Anticommuting sets for the Majorana–Hubbard model on a graph of six sites and seven bonds

The γᵢ are Hermitian, with γᵢγⱼ + γⱼγᵢ = 2δᵢⱼ, and act on 8 states, of both fermion parities. A string is a Hermitian product such as iγ₁γ₂, and squares to 1. Enclose the lowest eigenvalue E₀ of
  (a) H = −iγ₁γ₂ + 2iγ₁γ₃ + 2iγ₂γ₄ + iγ₃γ₅ + iγ₃γ₆ + iγ₄γ₅ + iγ₄γ₆ − 2γ₃γ₄γ₅γ₆
  (b) H = 2iγ₁γ₂ + 2iγ₁γ₃ + 2iγ₂γ₄ + 2iγ₃γ₅ + 2iγ₃γ₆ + 2iγ₄γ₅ + 2iγ₄γ₆ + 3γ₃γ₄γ₅γ₆

Bounds are rounded outwards (lower ones down, upper ones up). Percentages come from the rounded numbers as printed.

(a) Giving each term its own lowest eigenvalue, E₀ ≥ −11. These terms anticommute:
  iγ₁γ₂ with iγ₁γ₃, iγ₂γ₄
  iγ₁γ₃ with iγ₃γ₅, iγ₃γ₆, γ₃γ₄γ₅γ₆
  iγ₂γ₄ with iγ₄γ₅, iγ₄γ₆, γ₃γ₄γ₅γ₆
  iγ₃γ₅ with iγ₃γ₆, iγ₄γ₅
  iγ₃γ₆ with iγ₄γ₆
  iγ₄γ₅ with iγ₄γ₆
A sum Σ aP of mutually anticommuting strings squares to Σ a², so it is at least −√(Σ a²). Splitting the terms into such groups,
  2iγ₁γ₃ + iγ₃γ₅ + iγ₃γ₆ ≥ −√(4 + 1 + 1) = −√6
  2iγ₂γ₄ − 2γ₃γ₄γ₅γ₆ ≥ −√(4 + 4) = −2√2
  iγ₄γ₅ + iγ₄γ₆ ≥ −√(1 + 1) = −√2
  −iγ₁γ₂ ≥ −1
and E₀ ≥ −1 − 3√2 − √6 ≥ −7.6922.

Putting a = ⟨P⟩ gives Σ⟨P⟩² ≤ 1 on any such set. These inequalities can be added with weights, even where the sets overlap. The weighted sets
  2 × {iγ₁γ₂, iγ₁γ₃}
  3 × {iγ₁γ₃, iγ₃γ₅, iγ₃γ₆}
  3 × {iγ₂γ₄, iγ₄γ₅, iγ₄γ₆}
  1 × {iγ₁γ₃, γ₃γ₄γ₅γ₆}
  3 × {iγ₂γ₄, γ₃γ₄γ₅γ₆}
add up to 2⟨iγ₁γ₂⟩² + 6⟨iγ₁γ₃⟩² + 6⟨iγ₂γ₄⟩² + 3⟨iγ₃γ₅⟩² + 3⟨iγ₃γ₆⟩² + 3⟨iγ₄γ₅⟩² + 3⟨iγ₄γ₆⟩² + 4⟨γ₃γ₄γ₅γ₆⟩² ≤ 12. By Cauchy–Schwarz, with each squared coupling divided by its coefficient in that sum,
  ⟨H⟩² ≤ 12·(1/2 + 4/6 + 4/6 + 1/3 + 1/3 + 1/3 + 1/3 + 4/4) = 50,
so E₀ ≥ −5√2 ≥ −7.0711.

For an upper bound, start from the state with iγ₁γ₂ = 1, iγ₃γ₅ = iγ₄γ₆ = −1. With c = cos θ and s = sin θ, U = exp(iθG/2) has U†PU = cP + i·sPG if P anticommutes with G. Apply U in turn for
  G = iγ₂γ₆, c₁ = 15/17, s₁ = 8/17
  G = iγ₂γ₃, c₂ = 12/13, s₂ = −5/13
Only products of the fixed strings have nonzero means in the starting state, so ⟨iγ₁γ₂⟩ = ⟨γ₃γ₄γ₅γ₆⟩ = c₁c₂ = 180/221, ⟨iγ₁γ₃⟩ = c₁s₂ = −75/221, ⟨iγ₂γ₄⟩ = −s₁c₂ = −96/221, ⟨iγ₃γ₅⟩ = −c₂ = −12/13, ⟨iγ₃γ₆⟩ = ⟨iγ₄γ₅⟩ = 0, ⟨iγ₄γ₆⟩ = −c₁ = −15/17. This gives ⟨H⟩ = −180/221 + 2·(−75/221) + 2·(−96/221) − 12/13 − 15/17 − 2·(180/221) = −1281/221 ≤ −5.7963.

Hence −7.0711 ≤ E₀ ≤ −5.7963, a gap of 22% of the trial energy's depth below the spectrum's mean (at 0). Numerically (uncertified) E₀ ≈ −6.1231, so the lower bound has 74% of the slack. In the numerical ground state the sets have Σ⟨P⟩² ≈ 0.85, 0.94, 0.94, 0.85, 0.85. Equality in the bound would need, among other things, ⟨iγ₃γ₆⟩ ≈ −0.57, ⟨iγ₄γ₅⟩ ≈ −0.57 and ⟨γ₃γ₄γ₅γ₆⟩ ≈ 0.85, where that state has −0.06, −0.06 and 0.73.

(b) Term by term, E₀ ≥ −17. Grouping the terms,
  2iγ₁γ₃ + 2iγ₃γ₅ + 2iγ₃γ₆ ≥ −√(4 + 4 + 4) = −2√3
  2iγ₂γ₄ + 3γ₃γ₄γ₅γ₆ ≥ −√(4 + 9) = −√13
  2iγ₄γ₅ + 2iγ₄γ₆ ≥ −√(4 + 4) = −2√2
  2iγ₁γ₂ ≥ −2
and E₀ ≥ −2 − 2√2 − 2√3 − √13 ≥ −11.8981.

The weighted sets
  4 × {iγ₁γ₂, iγ₁γ₃}
  6 × {iγ₁γ₃, iγ₃γ₅, iγ₃γ₆}
  6 × {iγ₂γ₄, iγ₄γ₅, iγ₄γ₆}
  1 × {iγ₁γ₃, γ₃γ₄γ₅γ₆}
  5 × {iγ₂γ₄, γ₃γ₄γ₅γ₆}
add up to 4⟨iγ₁γ₂⟩² + 11⟨iγ₁γ₃⟩² + 11⟨iγ₂γ₄⟩² + 6⟨iγ₃γ₅⟩² + 6⟨iγ₃γ₆⟩² + 6⟨iγ₄γ₅⟩² + 6⟨iγ₄γ₆⟩² + 6⟨γ₃γ₄γ₅γ₆⟩² ≤ 22. By Cauchy–Schwarz,
  ⟨H⟩² ≤ 22·(4/4 + 4/11 + 4/11 + 4/6 + 4/6 + 4/6 + 4/6 + 9/6) = 389/3,
so E₀ ≥ −11.3872.

For an upper bound, start from the state with iγ₁γ₂ = iγ₄γ₅ = iγ₃γ₆ = −1. Apply U in turn for
  G = iγ₁γ₄, c₁ = 24/25, s₁ = −7/25
  G = iγ₁γ₆, c₂ = 24/25, s₂ = 7/25
Then ⟨iγ₁γ₂⟩ = ⟨γ₃γ₄γ₅γ₆⟩ = −c₁c₂ = −576/625, ⟨iγ₁γ₃⟩ = −s₂ = −7/25, ⟨iγ₂γ₄⟩ = s₁ = −7/25, ⟨iγ₃γ₅⟩ = ⟨iγ₄γ₆⟩ = 0, ⟨iγ₃γ₆⟩ = −c₂ = −24/25, ⟨iγ₄γ₅⟩ = −c₁ = −24/25. This gives ⟨H⟩ = 2·(−576/625) + 2·(−7/25) + 2·(−7/25) + 2·(−24/25) + 2·(−24/25) + 3·(−576/625) = −9.568.

Hence −11.3872 ≤ E₀ ≤ −9.568, a gap of 19% of the trial energy's depth below the spectrum's mean (at 0). Numerically E₀ ≈ −9.6342, so the lower bound has 96% of the slack. In the ground state the sets have Σ⟨P⟩² ≈ 0.91, 0.99, 0.99, 0.91, 0.91. Equality in the bound would need, among other things, ⟨iγ₃γ₅⟩ ≈ −0.64, ⟨iγ₄γ₆⟩ ≈ −0.64 and ⟨γ₃γ₄γ₅γ₆⟩ ≈ −0.97, where that state has −0.03, −0.03 and −0.90.